Excited levels of a Coulomb potential with core polarization, bounded by tangent power laws

In the continuum in three dimensions, H = −½∇² + V(r) in atomic units, with V(r) = −1/r − 3/(r² + 4)². A level (n,ℓ) has n radial nodes and angular momentum ℓ. Bound (0,5), (1,4), (3,1), (2,3), (4,0), (0,8), (3,4), (8,1) and (0,20), with errors relative to each level's binding energy.

Bounds are rounded outwards (lower ones down, upper ones up). Errors and gaps come from the printed numbers.

Here V′ = 1/r² + 12r/(4 + r²)³ is positive, and V″ = −2/r³ + 12/(4 + r²)³ − 72r²/(4 + r²)⁴. If V is a convex function of h(r), each tangent c + a h lies below V and bounds every level from below, by min–max. Concavity gives upper bounds. Any contact radius t is valid. The tables round the best t, and give the tangent's a and c, the level in the potential a h, and the bound that results. Errors are measured from the middle of the node count's intervals, in the last table.

For h = r², rV″ − V′ = −3/r² − 72r³/(4 + r²)⁴ is negative, so V is concave in h. Then a = 0.5/t³ + 6/(4 + t²)³ and c = −1.5/t − 3/(4 + t²)² − 6t²/(4 + t²)³. The oscillator gives E ≤ c + M√(0.5a), with M = 4n + 2ℓ + 3. This is best where t³V′ = t + 12t⁴/(4 + t²)³ equals 0.25M².
level | M | t | a | c | level of a h | upper | error
(0,5) | 13 | 42 | 6.750×10⁻⁶ | −0.03572 | 0.02388 | −0.0118 | 15%
(1,4) | 15 | 56 | 2.847×10⁻⁶ | −0.02679 | 0.01790 | −0.0088 | 37%
(3,1) | 17 | 72 | 1.3396×10⁻⁶ | −0.02083 | 0.01391 | −0.0069 | 67%
(2,3) | 17 | 72 | 1.3396×10⁻⁶ | −0.02083 | 0.01391 | −0.0069 | 50%
(4,0) | 19 | 90 | 6.859×10⁻⁷ | −0.01667 | 0.01113 | −0.0055 | 73%
(0,8) | 19 | 90 | 6.8588×10⁻⁷ | −0.016667 | 0.011127 | −0.00554 | 10%
(3,4) | 23 | 132 | 2.174×10⁻⁷ | −0.011364 | 0.007583 | −0.00378 | 52%
(8,1) | 37 | 340 | 1.272×10⁻⁸ | −0.004412 | 0.002951 | −0.00146 | 71%
(0,20) | 43 | 460 | 5.1368×10⁻⁹ | −0.0032609 | 0.0021792 | −0.001081 | 4.7%

For h = −1/r^(3/2), rV″ + 5V′/2 = 0.5/r² + 42r/(4 + r²)³ − 72r³/(4 + r²)⁴ is positive, so V is convex in h. Then a = 2√t (1/3 + 4t³/(4 + t²)³) and c = −1/(3t) − 3/(4 + t²)² + 8t²/(4 + t²)³. By scaling, E ≥ c + 0.5ε(2a)⁴, where ε is a node-count bound for −∇² − 1/r^(3/2).
level | ε | t | a | c | level of a h | lower | error
(0,5) | −0.0000026274 | 34 | 3.88848 | −0.009800 | −0.004805 | −0.01461 | 5.2%
(1,4) | −0.0000036803 | 31 | 3.713 | −0.01075 | −0.00560 | −0.0164 | 18%
(3,1) | −0.00003862 | 13.9 | 2.496 | −0.02386 | −0.01199 | −0.0359 | 74%
(2,3) | −0.0000054596 | 27 | 3.466 | −0.01234 | −0.00630 | −0.0187 | 34%
(4,0) | −0.00008987 | 10.4 | 2.1705 | −0.03168 | −0.01596 | −0.0477 | 132%
(0,8) | −0.00000021919 | 78 | 5.888 | −0.004273 | −0.002108 | −0.00639 | 3.5%
(3,4) | −0.0000010267 | 47 | 4.571 | −0.007091 | −0.003586 | −0.01068 | 37%
(8,1) | −0.0000011117 | 46 | 4.522 | −0.007245 | −0.003719 | −0.01097 | 116%
(0,20) | −0.0000000012827 | 430 | 13.824 | −0.0007752 | −0.0003748 | −0.001150 | 1.4%

For h = −1/√r, rV″ + 3V′/2 = −0.5/r² + 30r/(4 + r²)³ − 72r³/(4 + r²)⁴ is negative, so V is concave in h. Then a = 2/√t + 24t^(5/2)/(4 + t²)³ and c = 1/t − 3/(4 + t²)² + 24t²/(4 + t²)³. By scaling, E ≤ c + 0.5ε(2a)^(4/3), where ε is a node-count bound for −∇² − 1/√r.
level | ε | t | a | c | level of a h | upper | error
(0,5) | −0.1413 | 37 | 0.32888 | 0.027038 | −0.040414 | −0.01337 | 3.8%
(1,4) | −0.13768 | 40 | 0.3163 | 0.02501 | −0.03738 | −0.0123 | 11%
(3,1) | −0.14401 | 35 | 0.3382 | 0.02859 | −0.04275 | −0.0141 | 32%
(2,3) | −0.13398 | 44 | 0.3016 | 0.02273 | −0.03414 | −0.0114 | 18%
(4,0) | −0.13863 | 40 | 0.3163 | 0.02501 | −0.03764 | −0.0126 | 39%
(0,8) | −0.10829 | 83 | 0.21953 | 0.012049 | −0.018069 | −0.00602 | 2.5%
(3,4) | −0.11021 | 79 | 0.22502 | 0.012659 | −0.019005 | −0.00634 | 19%
(8,1) | −0.088177 | 154 | 0.16117 | 0.006494 | −0.009744 | −0.00325 | 36%
(0,20) | −0.06185 | 450 | 0.094281 | 0.0022222 | −0.0033439 | −0.001121 | 1.1%

A validated node count gives the true levels. They are shown with the gap between the best bounds above and the uncertified mean radius:
level | E between | envelope gap | ⟨r⟩
(0,5) | −0.0138920 and −0.0138919 | 8.9% | 39.0
(1,4) | −0.0138983 and −0.0138982 | 30% | 44.0
(3,1) | −0.020641 and −0.020640 | 106% | 35.4
(2,3) | −0.013923 and −0.013922 | 52% | 47.9
(4,0) | −0.020587 and −0.020586 | 171% | 36.5
(0,8) | −0.006173 and −0.006172 | 6.0% | 85.5
(3,4) | −0.007817 and −0.007816 | 56% | 85.9
(8,1) | −0.005078 and −0.005077 | 152% | 147
(0,20) | −0.0011338 and −0.0011337 | 2.6% | 451

Of the eight steps between these levels in order of energy, the envelopes prove (0,5) < (3,4) and (8,1) < (0,20). Concavity in r² itself (Baumgartner–Grosse–Martin) puts (3,1) below (2,3), in fact by 0.0067.